Classical spins with compass terms on the simple cubic lattice, with J₁, K₁ and J₃

The infinite simple cubic lattice consists of the integer points (x, y, z), with metric R² = x² + y² + z². Each site has a classical unit vector S in three dimensions, and each pair of class 1 has the energy J₁ S·S′ + K₁(n·S)(n·S′) and each pair of class 3 has the energy J₃ S·S′. For the separation (x, y, z) from S to S′, n is the shortest integer vector along it.

class | R² | example | pairs per site
1 | 1 | (0,0,0) to (1,0,0) | 3
3 | 3 | (0,0,0) to (1,1,1) | 4

Bound the ground-state energy per site, E₀, for (J₁, K₁, J₃) = (1, −6, 2), (−3, −4, 2), (3, 5, −2) and (3, 2, 2).

Lower bounds given as decimals are rounded down. Gaps come from the printed bounds.

The Luttinger–Tisza method relaxes |S| = 1 on every site to ⟨|S|²⟩ = 1 on average. The energy is then a quadratic form in Fourier modes, so E₀ ≥ min λ(k), where λ is the lowest eigenvalue of Λ = ½ Σ M e^(ik·r), summed over the separations r, with M the matrix of a bond S·MS′. Here k·r = ux + vy + wz. The nonzero upper entries are
Λ(x,x) = J₁(cos u + cos v + cos w) + K₁ cos u + 4J₃ cos u cos v cos w
Λ(y,y) = J₁(cos u + cos v + cos w) + K₁ cos v + 4J₃ cos u cos v cos w
Λ(z,z) = J₁(cos u + cos v + cos w) + K₁ cos w + 4J₃ cos u cos v cos w

Symmetric points of the zone, with some exact eigenvalues, are:
k₁ = (0°, 0°, 0°): 3J₁ + K₁ + 4J₃ (×3)
k₂ = (180°, 0°, 0°): J₁ − K₁ − 4J₃, J₁ + K₁ − 4J₃ (×2)
k₃ = (180°, 180°, 0°): 4J₃ − J₁ − K₁ (×2), K₁ + 4J₃ − J₁
k₄ = (180°, 180°, 180°): −3J₁ − K₁ − 4J₃ (×3)

For (1, −6, 2), the largest singular value of M is 5 in class 1 and 2 in class 3, so term by term E₀ ≥ −3·5 − 4·2 = −23.
In floating point, λ = 5, −13, 1, −5 at the symmetric points. The least found is −13, at k₂. A grid of N steps along each reciprocal period misses at most B(2π/N)²/8, where B sums bounds on Λ's second derivatives in those phases. With B = 39, the grids N = 8, 64, 8192 (refined only where needed, in interval arithmetic) each have the least λ = −13, and so prove E₀ ≥ −16.1, −13.047, −13.0001, in 0.2 s.
Collinear spins with periods (1,0,0), (0,1,0), (0,0,2), pointing along [−1,0,0] at (0,0,0); [1,0,0] at (0,0,1), have energies per site, coupling by coupling, of (1, −6, −8) and E = −13. So −13.0001 ≤ E₀ ≤ −13. Relative to the size of the upper bound, the gaps were 77% (terms) and 0.00077% (Luttinger–Tisza, all from the grid and rounding).

For (−3, −4, 2), the largest singular value of M is 7 in class 1 and 2 in class 3, so term by term E₀ ≥ −3·7 − 4·2 = −29.
Here λ = −5, −15, 7, 5 at the symmetric points. The least found is −15, at k₂. With B = 45, the grids N = 8, 64, 8192 each have the least λ = −15, and so prove E₀ ≥ −18.5, −15.055, −15.0001, in 0.2 s.
Collinear spins with periods (1,0,0), (0,1,0), (0,0,2), pointing along [1,0,0] at (0,0,0); [−1,0,0] at (0,0,1), have energies (−3, −4, −8) and E = −15. So −15.0001 ≤ E₀ ≤ −15. The gaps were 93% (terms) and 0.00067% (Luttinger–Tisza, all from the grid and rounding).

For (3, 5, −2), the largest singular value of M is 8 in class 1 and 2 in class 3, so term by term E₀ ≥ −3·8 − 4·2 = −32.
Here λ = 6, 6, −16, −6 at the symmetric points. The least found is −16, at k₃. With B = 48, the grids N = 8, 64, 8192 each have the least λ = −16, and so prove E₀ ≥ −19.8, −16.058, −16.0001, in 0.2 s.
Collinear spins with periods (1,0,0), (0,1,1), (0,1,−1), pointing along [0,1,0] at (0,0,0); [0,−1,0] at (0,1,0), have energies (−3, −5, −8) and E = −16. So −16.0001 ≤ E₀ ≤ −16. The gaps were 100% (terms) and 0.00063% (Luttinger–Tisza, all from the grid and rounding).

For (3, 2, 2), the largest singular value of M is 5 in class 1 and 2 in class 3, so term by term E₀ ≥ −3·5 − 4·2 = −23.
Here λ = 19, −7, 3, −19 at the symmetric points. The least found is −19, at k₄. With B = 39, the grids N = 8, 64, 8192 each have the least λ = −19, and so prove E₀ ≥ −22.1, −19.047, −19.0001.
Collinear spins with periods (1,1,0), (1,0,1), (0,1,1), pointing along [0,−1,0] at (0,0,0); [0,1,0] at (1,0,0), have energies (−9, −2, −8) and E = −19. So −19.0001 ≤ E₀ ≤ −19. The gaps were 21% (terms) and 0.00053% (Luttinger–Tisza, all from the grid and rounding).